A particle in a wavy disc with the harmonics 1, 4 and 6

A hard wall follows (0.6ρ cos t, ρ sin t), with ρ = 1 + 0.2 cos t + 0.05 cos 4t + 0.02 cos 6t. Bound the lowest eigenvalue λ of the continuum −∇² inside.

Bounds, including those on the sums u and v, are rounded outwards (lower ones down, upper ones up). Percentages come from the printed bounds.

The area is 0.61287π, so Faber–Krahn gives λ ≥ 9.436. In polar coordinates, these two sums solve −∇²ψ = k²ψ exactly, for k = 3.22 and 3.33:

u = J₀(3.22r) + 0.54 J₁(3.22r) cos θ − 0.55 J₂(3.22r) cos 2θ − 0.31 J₃(3.22r) cos 3θ + 1.4 J₄(3.22r) cos 4θ − 1.6 J₅(3.22r) cos 5θ + 4.6 J₆(3.22r) cos 6θ
v = J₀(3.33r) + 0.55 J₁(3.33r) cos θ − 0.46 J₂(3.33r) cos 2θ − 0.37 J₃(3.33r) cos 3θ + 1.2 J₄(3.33r) cos 4θ − 1.3 J₅(3.33r) cos 5θ + 4.2 J₆(3.33r) cos 6θ

Along the part of the wall that symmetry doesn't repeat, with each term rounded to three decimals and left out if that gives zero:

t | r, θ | u on the wall | v on the wall
0° | 0.762, 0.0° | −0.025 + 0.274 − 0.242 − 0.064 + 0.097 − 0.029 + 0.018 = 0.029 | −0.067 + 0.268 − 0.208 − 0.083 + 0.093 − 0.027 + 0.019 = −0.005
15° | 0.773, 24.1° | −0.043 + 0.246 − 0.163 − 0.020 − 0.011 + 0.015 − 0.015 = 0.009 | −0.085 + 0.240 − 0.140 − 0.026 − 0.011 + 0.015 − 0.017 = −0.024
30° | 0.814, 43.9° | −0.106 + 0.181 − 0.010 + 0.049 − 0.120 + 0.030 − 0.003 = 0.021 | −0.146 + 0.174 − 0.008 + 0.063 − 0.115 + 0.028 − 0.003 = −0.007
45° | 0.900, 59.0° | −0.224 + 0.104 + 0.125 + 0.090 − 0.093 − 0.025 + 0.043 = 0.020 | −0.259 + 0.096 + 0.105 + 0.114 − 0.088 − 0.024 + 0.047 = −0.009
60° | 1.004, 70.9° | −0.328 + 0.044 + 0.208 + 0.091 + 0.054 − 0.093 + 0.032 = 0.008 | −0.353 + 0.037 + 0.172 + 0.114 + 0.051 − 0.087 + 0.035 = −0.031
75° | 1.053, 80.9° | −0.363 + 0.016 + 0.246 + 0.053 + 0.211 − 0.081 − 0.057 = 0.025 | −0.381 + 0.012 + 0.200 + 0.066 + 0.198 − 0.075 − 0.062 = −0.042
90° | 1.030, 90.0° | −0.348 + 0.262 + 0.247 − 0.089 = 0.072 | −0.369 + 0.215 + 0.232 − 0.096 = −0.018
105° | 0.952, 99.1° | −0.282 − 0.027 + 0.254 − 0.046 + 0.159 + 0.054 − 0.034 = 0.078 | −0.312 − 0.024 + 0.212 − 0.058 + 0.150 + 0.050 − 0.037 = −0.019
120° | 0.820, 109.1° | −0.116 − 0.081 + 0.200 − 0.063 + 0.029 + 0.040 + 0.011 = 0.020 | −0.156 − 0.078 + 0.171 − 0.081 + 0.028 + 0.037 + 0.012 = −0.067
135° | 0.667, 121.0° | 0.140 − 0.156 + 0.099 − 0.047 − 0.034 + 0.007 + 0.008 = 0.017 | 0.099 − 0.156 + 0.086 − 0.061 − 0.033 + 0.006 + 0.009 = −0.050
150° | 0.564, 136.1° | 0.331 − 0.226 − 0.007 − 0.021 − 0.033 − 0.006 = 0.038 | 0.295 − 0.230 − 0.006 − 0.027 − 0.032 − 0.005 = −0.005
165° | 0.528, 155.9° | 0.398 − 0.285 − 0.103 + 0.008 − 0.003 − 0.003 − 0.002 = 0.010 | 0.364 − 0.291 − 0.091 + 0.011 − 0.003 − 0.003 − 0.002 = −0.015
180° | 0.522, 180.0° | 0.409 − 0.311 − 0.152 + 0.026 + 0.025 + 0.005 + 0.002 = 0.004 | 0.376 − 0.319 − 0.134 + 0.033 + 0.024 + 0.005 + 0.002 = −0.013

A fine grid with a bound on the second derivative proves u ≥ 0.0030 and v ≤ −0.0024 on the whole wall. As v(0) = 1, a nodal domain of v lies inside, so λ ≤ 3.33² = 11.0889. If u were negative somewhere inside, that nodal domain would have the level 3.22², and so by Faber–Krahn an area of at least 0.5577π. For r ≤ 0.25, |Jₘ(x)| ≤ (x/2)ᵐ/m! gives u ≥ J₀(0.805) − 0.267 > 0. The remaining area 0.55037π is too small. So u is positive, and by Barta λ ≥ 3.22² = 10.3684. Linear programs for the coefficients, which must leave a margin for the gaps in the grid, give:

highest order | lower | upper | gap/upper | time
0 | 5.20 | none found | – | 0.1 s
1 | 5.4 | 13.7 | 61% | 0.3 s
2 | 9.4 | 11.8 | 20% | 0.2 s
4 | 10.30 | 11.19 | 8.0% | 0.5 s
7 | 10.62 | 10.85 | 2.1% | 0.7 s
11 | 10.66 | 10.80 | 1.3% | 1.1 s
17 | 10.701 | 10.757 | 0.52% | 1.6 s

The best lower bound, 10.701, beats Faber–Krahn by 13%.